Density-matrix conditions for a 10-site piece of the triangular lattice in the Hubbard model

The sites, with one orbital each, lie on a triangular grid:

 1   2
   3   4   5
 6       7   8
   9  10

The 14 nearest-neighbour bonds are 1–2–3–4–5, 7–8, 9–10, 1–3, 2–4, 3–6, 4–7, 5–7, 5–8, 6–9 and 7–10. The Hamiltonian is H = −t Σ hᵢⱼ + U Σ nᵢ↑nᵢ↓, where hᵢⱼ = Σσ (c†ᵢσ cⱼσ + h.c.) hops along a bond. Here t = 1 and U = 8, so energies are in units of t.

We bound E₀, the lowest energy of this finite lattice model with eight electrons and any spin, by minimizing ⟨H⟩ under conditions that every two-electron density matrix obeys. The dual solutions are verified in interval arithmetic.

Bounds are rounded outwards (lower ones down, upper ones up). Gaps, gains and their percentages come from the printed numbers.

The one-electron levels are −3.129, −2.170, −1.449, −0.311, 0, 0.737, 1, 1.481, 1.611 and 2.230, so eight free electrons close a shell below a gap of 0.311. The best determinant found, which breaks spin symmetry with |n↑ − n↓| up to 0.93, gives E₀ ≤ −6.116 and a Lanczos vector of spin 1 over 44,100 determinants gives E₀ ≤ −7.991, a correlation energy of 1.875.

Averaged over spin rotations and the symmetry (1↔8, 2↔5, 3↔7, 6↔10), the one- and two-electron density matrices have 1358 distinct entries, which fix ⟨H⟩ and are tied by ⟨Σnᵢ⟩ = 8 and ⟨c†c(Σnᵢ − 8)⟩ = 0. Condition D asks for ⟨A†A⟩ ≥ 0 for every combination A of products cc, which gives blocks of 55 singlet and 45 triplet pairs. Alone, it lets all 28 electron pairs take the ground state of two electrons with the one-body terms divided by 7. That energy is at least −0.7935 for a singlet and −0.7570 for a triplet, so E₀ ≥ 28×(−0.7935) = −22.2180. This puts 6.59 electrons in one orbital.

Q does the same for c†c†, and G for c†c less a constant, with 100 charge and 100 spin operators. T1 and T2 ask for ⟨A†A + AA†⟩ ≥ 0 with A made of ccc or of c†cc, in which three-electron terms cancel. Here their terms lie on at most two sites or on one of the 21 connected triples. Symmetry splits the blocks further.

conditions | largest block | seconds | E₀ ≥ | gap/correlation energy
DQ | 31 | 1.8 | −11.537 | 189%
DG | 52 | 2.8 | −9.385 | 74%
DQG | 52 | 3.5 | −9.161 | 62%
DQG + T1 | 67 | 4.6 | −8.833 | 45%
DQG + T2 terms within a bond | 52 | 4.4 | −9.053 | 57%
DQG + T2 terms on any two sites | 144 | 5.3 | −8.742 | 40%
DQG + T1 + T2 | 207 | 9.8 | −8.477 | 26%

The optima found violate the missing conditions by these lowest eigenvalues, for A with a unit vector of coefficients over distinct products of spin orbitals.

optimum | Q (singlet, triplet) | G (charge, spin) | T1 (spin ½, 3/2) | T2 (spin ½, 3/2)
D | −2.8, −2.8 | −7.5, −20 | −2.5, −2.2 | −13, −14
DQ | imposed | −0.42, −0.51 | −0.11, −0.057 | −0.49, −0.52
DG | −0.056, ≥ 0 | imposed | −0.068, −0.015 | −0.094, −0.046
DQG | imposed | imposed | −0.043, −0.0068 | −0.066, −0.042
DQG + T1 | imposed | imposed | imposed | −0.045, −0.039

A most violated T2 operator at the DQG optimum has 2%, 73% and 25% of its weight on one, two and three sites. Of the 0.684 that T1 and T2 gain together, T1 alone brings 48% and T2 within bonds 16%. Taking one block out of DQG lowers its unrounded bound by 2.076 for D's singlets, 0.590 for G's spin block, 0.224 for Q's singlets, 0.075 for G's charge block and 0.024 for D's triplets, and by under 0.001 for Q's triplets. Some of the uncertified optimal moments compare with the symmetry-averaged trial state's as follows.

moment | DQ | DQG | all five | trial state
⟨n₁⟩ | 0.813 | 0.830 | 0.832 | 0.821
⟨n₂⟩ | 0.756 | 0.748 | 0.739 | 0.713
⟨n₃⟩ | 0.779 | 0.742 | 0.715 | 0.688
⟨n₄⟩ | 0.817 | 0.789 | 0.781 | 0.783
⟨n₆⟩ | 0.841 | 0.856 | 0.880 | 0.916
⟨n₁↑n₁↓⟩ | 0.004 | 0.014 | 0.019 | 0.022
⟨n₂↑n₂↓⟩ | 0.004 | 0.018 | 0.024 | 0.028
⟨n₃↑n₃↓⟩ | 0.005 | 0.022 | 0.030 | 0.032
⟨n₄↑n₄↓⟩ | 0.005 | 0.020 | 0.028 | 0.036
⟨n₆↑n₆↓⟩ | 0.009 | 0.014 | 0.024 | 0.026
⟨h₁₂⟩ | 1.002 | 0.820 | 0.780 | 0.815
⟨h₁₃⟩ | 0.784 | 0.729 | 0.717 | 0.718
⟨h₂₃⟩ | 0.949 | 0.894 | 0.916 | 1.007
⟨h₂₄⟩ | 0.749 | 0.705 | 0.700 | 0.667
⟨h₃₄⟩ | 0.624 | 0.621 | 0.650 | 0.629
⟨S₁·S₂⟩ | −0.520 | −0.233 | −0.212 | −0.210
⟨S₁·S₃⟩ | −0.291 | −0.172 | −0.142 | −0.114
⟨S₂·S₃⟩ | −0.403 | −0.195 | −0.191 | −0.213
⟨S₂·S₄⟩ | −0.283 | −0.143 | −0.146 | −0.123
natural occupation 3 | 1.880 | 1.595 | 1.587 | 1.529
natural occupation 4 | 0.911 | 0.946 | 0.971 | 0.989
natural occupation 5 | 0.850 | 0.851 | 0.873 | 0.979
natural occupation 6 | 0.120 | 0.339 | 0.369 | 0.440

As U varies, the first three rungs give these lower bounds.

U | best determinant | trial spin | E₀ ≤ | DQ | DG | DQG | last gap/correlation energy
−4 | −22.044 | 0 | −23.356 | −113.495 | −23.869 | −23.759 | 31%
1 | −12.378 | 0 | −12.495 | −12.930 | −12.563 | −12.548 | 45%
2 | −10.976 | 1 | −11.356 | −12.439 | −11.601 | −11.569 | 56%
4 | −8.642 | 1 | −9.731 | −11.945 | −10.403 | −10.313 | 53%
8 | −6.116 | 1 | −7.991 | −11.537 | −9.385 | −9.161 | 62%
16 | −4.678 | 1 | −6.681 | −11.261 | −8.765 | −8.385 | 85%